A donor in a prolate valley and a magnetic field

The masses along x, y and z are 1, 1 and 2. In effective atomic units H = ½(p_x + A_x)² + ½(p_y + A_y)² + 0.25p_z² − 1/r, with A = ½(−y, x, 0) for a field B = 1. Enclose E, the lowest level with L_z = m = −2 and even parity under z → −z, in the 3D continuum.

Bounds are rounded outwards (lower ones down, upper ones up). Gaps and percentages come from the printed numbers.

Without the attraction the spectrum starts at E₀ = 0.5, the lowest Landau level.

Lowering every inverse mass to 0.5 and dropping the harmonic term leaves a Coulomb level with n = 3, so E ≥ −1/(2·0.5·3²) − 1 ≥ −1.1112. The kinetic energy contains 0.25(p_x² + p_y² + p_z²) and 0.25(p_x² + p_y²). Each can take part of the charge, as a Coulomb problem in 3 and 2 dimensions with n ≥ 3 and 5/2. Shares in the ratio 4.5 : 3.125 give E ≥ −1/15.25 − 1 ≥ −1.0656. From above, the trial function r² e^(−λr) with nℓ = 3d has ⟨H⟩ = (13/28)λ² − (1/3)λ − 1 + 1.5/λ², and λ = 1.4 gives E ≤ 0.2087.

To prove E ≥ ε, show that H − ε has no negative eigenvalue. For a share t of the kinetic energy, write H − ε = [t(p² + λ²)/2 − 1/r] + W. The bracket is diagonal in the Sturmians, which are Coulomb functions with the common exponent λ and ⟨1/r⟩ = 1. Its entries are tλn − 1, with n = radial nodes + ℓ + 1, so only the first few are negative. W is a sum of squares ‖Xψ‖². Projecting each Xψ on a few Sturmians can only lower it, and leaves a finite matrix (Bazley–Fox).

Take t = 0.5, λ = 0.32 and ε = −0.2757, so that W = 0.25|p_x − ip_y − ½i(x − iy)|² + 0.0625(x² + y²) + 0.0001 in this sector, where |X|² means X†X. Drop the last term, which is positive. Let c₁ to c₈ be ψ's coefficients on (nℓ) = 3d, 4d, 5d, 5g, 6d, 6g, 7d, 7g. The bracket is nonnegative on all others, and on these it gives
  −0.52c₁² − 0.36c₂² − 0.2c₃² − 0.2c₄² − 0.04c₅² − 0.04c₆² + 0.12c₇² + 0.12c₈².
Projected on n ≤ 5, the term in |p_x − ip_y − ½i(x − iy)|² adds
  61.833(c₁ − 1.3126c₂ + 0.73868c₃ − 0.34935c₄ − 0.16394c₅ + 0.11338c₆ + 0.0050652c₇ − 0.0029513c₈)²
  + 90.303(c₂ − 1.6986c₃ + 0.17418c₄ + 1.0624c₅ − 0.38660c₆ − 0.23301c₇ + 0.13577c₈)².
The term in x² + y² adds
  68.665(c₁ − (√6/2)c₂ + (√21/7)c₃ − (5√7/42)c₄ − (√14/28)c₅ + (√70/84)c₆)²
  + 103.00(c₂ − (3√14/7)c₃ + (5√42/189)c₄ + (3√21/14)c₅ − 0.35241c₆ − (√21/21)c₇ + 0.12715c₈)²
  + 59.509(c₃ − (31√6/52)c₅ + (3√6/13)c₇)²
  + 68.876(c₄ − (7√10/26)c₆ + (2√55/65)c₈)²
  + 13.865(c₅ − (2/3)c₇)²
  + 44.383(c₆ − (√22/11)c₈)².
The sum has the diagonal 130, 402, 648, 88.8, 345, 122, 35.1, 15.1. Eliminating c₈ down to c₁ gives the pivots 15.1, 32.9, 7.02, 36.8, 5.36, 17.9, 9.45, 2.00. With no negative pivots, E ≥ −0.2757.

Now every square is projected on n ≤ N + 1. The upper bound is Rayleigh–Ritz's on n ≤ N, with its own λ, and both are checked in interval arithmetic.
N | functions | λ | t | lower | upper | gap/binding | seconds, given λ
3 | 1 | 1.8 | 0.127 | 0.100 | 0.209 | 0.28 | 0.06
4 | 2 | 2 | 0.11 | 0.1098 | 0.146 | 0.094 | 0.08
5 | 4 | 1.7 | 0.13 | 0.1150 | 0.127 | 0.031 | 0.1
7 | 9 | 2 | 0.1 | 0.11611 | 0.1174 | 0.0034 | 0.09
9 | 16 | 2 | 0.109 | 0.116239 | 0.11644 | 5.2e-4 | 0.1
12 | 30 | 2.5 | 0.082 | 0.1162500 | 0.1162588 | 2.3e-5 | 0.1
16 | 56 | 2.5 | 0.082 | 0.11625094 | 0.11625114 | 5.2e-7 | 0.1
The binding energy obeys 0.38374886 ≤ E₀ − E ≤ 0.38374906, and relative gaps use its lower end. The earlier lower bounds fall short of the best upper one by 320% (heaviest mass), 308% (split charge) and 102% (the worked projection).

At N = 12 and ε = 0.1162500, W = 0.459|p_x − ip_y − ½i(x − iy)|² + 0.01025(x² + y²) + 0.209p_z² + 0.0045. Without the term in |p_x − ip_y − ½i(x − iy)|², the bound is −0.10; without x² + y², the bound is 0.060; without p_z², the bound is 0.059.

Keeping only the lowest angular momenta (up to max ℓ + 1 in the projections), at N = 12 and the same λ, with t searched afresh:
max ℓ | its weight in ψ at N = 16 (uncertified) | lower | upper
2 | 0.9671 | 0.1115 | 0.127
4 | 0.0302 | 0.11584 | 0.1177
6 | 0.0024 | 0.116206 | 0.11647
8 | 2.2e-4 | 0.1162455 | 0.116286

The best Ritz function's moments (uncertified), with the first trial's in brackets, are ⟨1/r⟩ ≈ 0.437 (0.467), ⟨x² + y²⟩ ≈ 5.34 (6.12), ⟨z²⟩ ≈ 1.61 (1.02), ⟨p_x² + p_y²⟩ ≈ 1.69 (1.68) and ⟨p_z²⟩ ≈ 0.162 (0.280).

Other levels, bounded the same way:
sector | level | lower | upper | level − E ≥ | ≤
m = 0, even in z | 1 | −0.47865 | −0.47858 | −0.59491 | −0.59483
m = 0, odd in z | 1 | 0.12707 | 0.12708 | 0.01081 | 0.01083
m = −1, even in z | 1 | −0.00431 | −0.00429 | −0.12057 | −0.12054

The sector's lowest level of H + gp_z² is concave in g, and its slope is the mean ⟨p_z²⟩. So the chords between lower bounds at ±g and E ≤ 0.11625114 enclose that mean.
g | lower at g | lower at −g | mean ≥ | ≤
0.07 | 0.12659212 | 0.10351287 | 0.147 | 0.182
0.007 | 0.11737493 | 0.11510367 | 0.1605 | 0.1640
0.0008 | 0.11638056 | 0.11612103 | 0.16177 | 0.16264